Replacing the long-range repulsion in an acyclic C₁₁H₁₃ radical by a short-range lower bound

The molecule is C₁₁H₁₃, with the SMILES [CH2]C(=C)C=C(C=C)C(=C)C=C. Its 11 carbons, numbered in that order, have one π orbital each, and the 10 bonds are 1–2–3, 4–5–6–7, 8–9, 10–11, 2–4, 5–8 and 8–10. The Hamiltonian is H = −t Σ hᵢⱼ + U Σ nᵢ↑nᵢ↓ + Σ Vᵢⱼ(nᵢ − 1)(nⱼ − 1), where hᵢⱼ = Σσ (c†ᵢσ cⱼσ + h.c.) hops along a bond. Here t = 2.4 eV and U = 11.26 eV. The geometry is idealized as flat, with bonds of 1.4 Å and 120° angles; 1–2–4–5, 2–4–5–8, 4–5–6–7, 4–5–8–9 and 5–8–10–11 are trans. The last sum has each pair of atoms once. At r Å apart, Vᵢⱼ is Ohno's form U/√(1 + (Ur/14.4)²) rounded to 0.01 eV, which at the shortest distances gives 7.59 eV at 1.40 Å, 5.25 eV at 2.425 Å and 4.68 eV at 2.80 Å.

E₀ is the lowest energy of this finite Pariser–Parr–Pople model with 11 π electrons. How much of the repulsion can a short-range model keep, while staying below it as an operator?

Bounds are rounded outwards (lower ones down, upper ones up), and the uniform repulsion W is rounded down. Errors come from the printed numbers.

Up to one-body terms the repulsion is ½Σᵢⱼ Vᵢⱼnᵢnⱼ, with Vᵢᵢ = U. Some of its rows are:
atom 1: 11.26, 7.59, 5.25, 5.25, 3.67, 3.28, 2.51, 2.87, 2.31, 2.77, 2.20
atom 2: 7.59, 11.26, 7.59, 7.59, 5.25, 4.68, 3.28, 3.67, 2.87, 3.28, 2.51
atom 3: 5.25, 7.59, 11.26, 5.25, 4.68, 5.25, 3.67, 3.28, 2.77, 2.77, 2.20
atom 4: 5.25, 7.59, 5.25, 11.26, 7.59, 5.25, 3.67, 5.25, 3.67, 4.68, 3.28
atom 5: 3.67, 5.25, 4.68, 7.59, 11.26, 7.59, 5.25, 7.59, 5.25, 5.25, 3.67
atom 6: 3.28, 4.68, 5.25, 5.25, 7.59, 11.26, 7.59, 5.25, 4.68, 3.67, 2.87

Put xᵢ = nᵢ − 1, so that Σxᵢ = 0; all eigenvalues below are on such neutral vectors. If V − W is positive semidefinite on them, dropping ½x·(V − W)x can only lower the energy. This is Onsager's argument, and it leaves the repulsion W and a one-body potential. The simpler model's ground state, tried in the full H, also gives an upper bound. A uniform on-site W can be as large as V's least eigenvalue, 1.760 eV, whose charge pattern is (0.06, −0.24, 0.06, 0.35, −0.57, 0.28, −0.09, 0.52, −0.18, −0.29, 0.11). With W = 1.76 eV, the dropped term's mean in H's numerical ground state is spread over V's eigenvectors as follows.

eigenvalue v | ⟨x²⟩ along it | ½(v − 1.76)⟨x²⟩
1.760 | 0.6723 | 0.000
2.288 | 0.5869 | 0.155
2.562 | 0.6151 | 0.247
3.658 | 0.5617 | 0.533
4.279 | 0.4524 | 0.570
5.730 | 0.2303 | 0.457
6.766 | 0.1712 | 0.429
8.299 | 0.2115 | 0.691
12.678 | 0.0741 | 0.405
18.349 | 0.0428 | 0.355

A small semidefinite program then chooses, for each of three ranges, a W that is positive semidefinite on neutral vectors and makes that mean nearly least, and V − W ⪰ 0 is checked exactly after rounding. The table has each entry where some W isn't 0.

atom or pair | V | W on-site | W up to one bond | W up to two bonds
1 | 11.26 | 5.55 | 5.24 | 8.31
2 | 11.26 | 0.71 | 4.30 | 6.68
3 | 11.26 | 5.11 | 5.10 | 5.86
4 | 11.26 | 2.81 | 4.29 | 5.79
5 | 11.26 | 1.32 | 3.03 | 5.60
6 | 11.26 | 1.89 | 3.68 | 4.89
7 | 11.26 | 3.81 | 5.59 | 5.73
8 | 11.26 | 1.30 | 4.24 | 4.84
9 | 11.26 | 3.15 | 4.65 | 4.43
10 | 11.26 | 1.01 | 4.90 | 4.85
11 | 11.26 | 4.81 | 6.69 | 6.91
1–2 | 7.59 | 0 | 1.46 | 4.21
2–3 | 7.59 | 0 | 1.47 | 2.84
2–4 | 7.59 | 0 | 1.35 | 3.08
4–5 | 7.59 | 0 | 0.84 | 2.13
5–6 | 7.59 | 0 | 0.86 | 2.16
5–8 | 7.59 | 0 | 1.13 | 2.43
6–7 | 7.59 | 0 | 1.74 | 2.20
8–9 | 7.59 | 0 | 1.55 | 1.36
8–10 | 7.59 | 0 | 1.23 | 1.69
10–11 | 7.59 | 0 | 2.40 | 2.49
1–3 | 5.25 | 0 | 0 | 1.82
1–4 | 5.25 | 0 | 0 | 1.88
2–5 | 5.25 | 0 | 0 | 0.54
3–4 | 5.25 | 0 | 0 | 0.87
4–6 | 5.25 | 0 | 0 | 0.30
4–8 | 5.25 | 0 | 0 | 0.54
5–7 | 5.25 | 0 | 0 | 0.79
5–9 | 5.25 | 0 | 0 | 0.78
5–10 | 5.25 | 0 | 0 | 0.43
6–8 | 5.25 | 0 | 0 | 0.50
8–11 | 5.25 | 0 | 0 | 0.37
9–10 | 5.25 | 0 | 0 | −0.02

Each interacting model's energy is certified by Barta's inequality in Lieb's cone of spin-reflection-positive states, in about 1.4 s. The best determinant found gives −19.845 eV, which is 1.525 eV above the last row's upper bound. Errors are measured from that bound, as shares of this correlation energy.

W | largest eigenvalue of V − W | dropped term's mean in H's state | Σ⟨nᵢ↑nᵢ↓⟩ in the simpler model | E₀ ≥ | E₀ ≤ | lower bound's error
none (Hartree) | 18.35 | 7.025 | 2.62 | −30.253 | −19.143 | 582%
uniform on-site | 16.59 | 3.842 | 2.26 | −25.956 | −20.405 | 301%
on-site | 15.51 | 2.375 | 2.02 | −24.139 | −20.861 | 182%
up to one bond | 11.03 | 1.291 | 1.95 | −22.789 | −21.217 | 93%
up to two bonds | 7.83 | 0.803 | 1.89 | −22.233 | −21.300 | 57%
all of V | 0.00 | 0.000 | 1.81 | −21.371 | −21.370 | –

Cutting V off in the fluctuations x, while keeping the one-body potential, isn't safe. Taking U alone or U and the bonds' Vᵢⱼ as W leaves least eigenvalues of −9.50 and −11.24 eV in V − W, and gives energies of about −12.263 and −24.376 eV, the first of which is above E₀.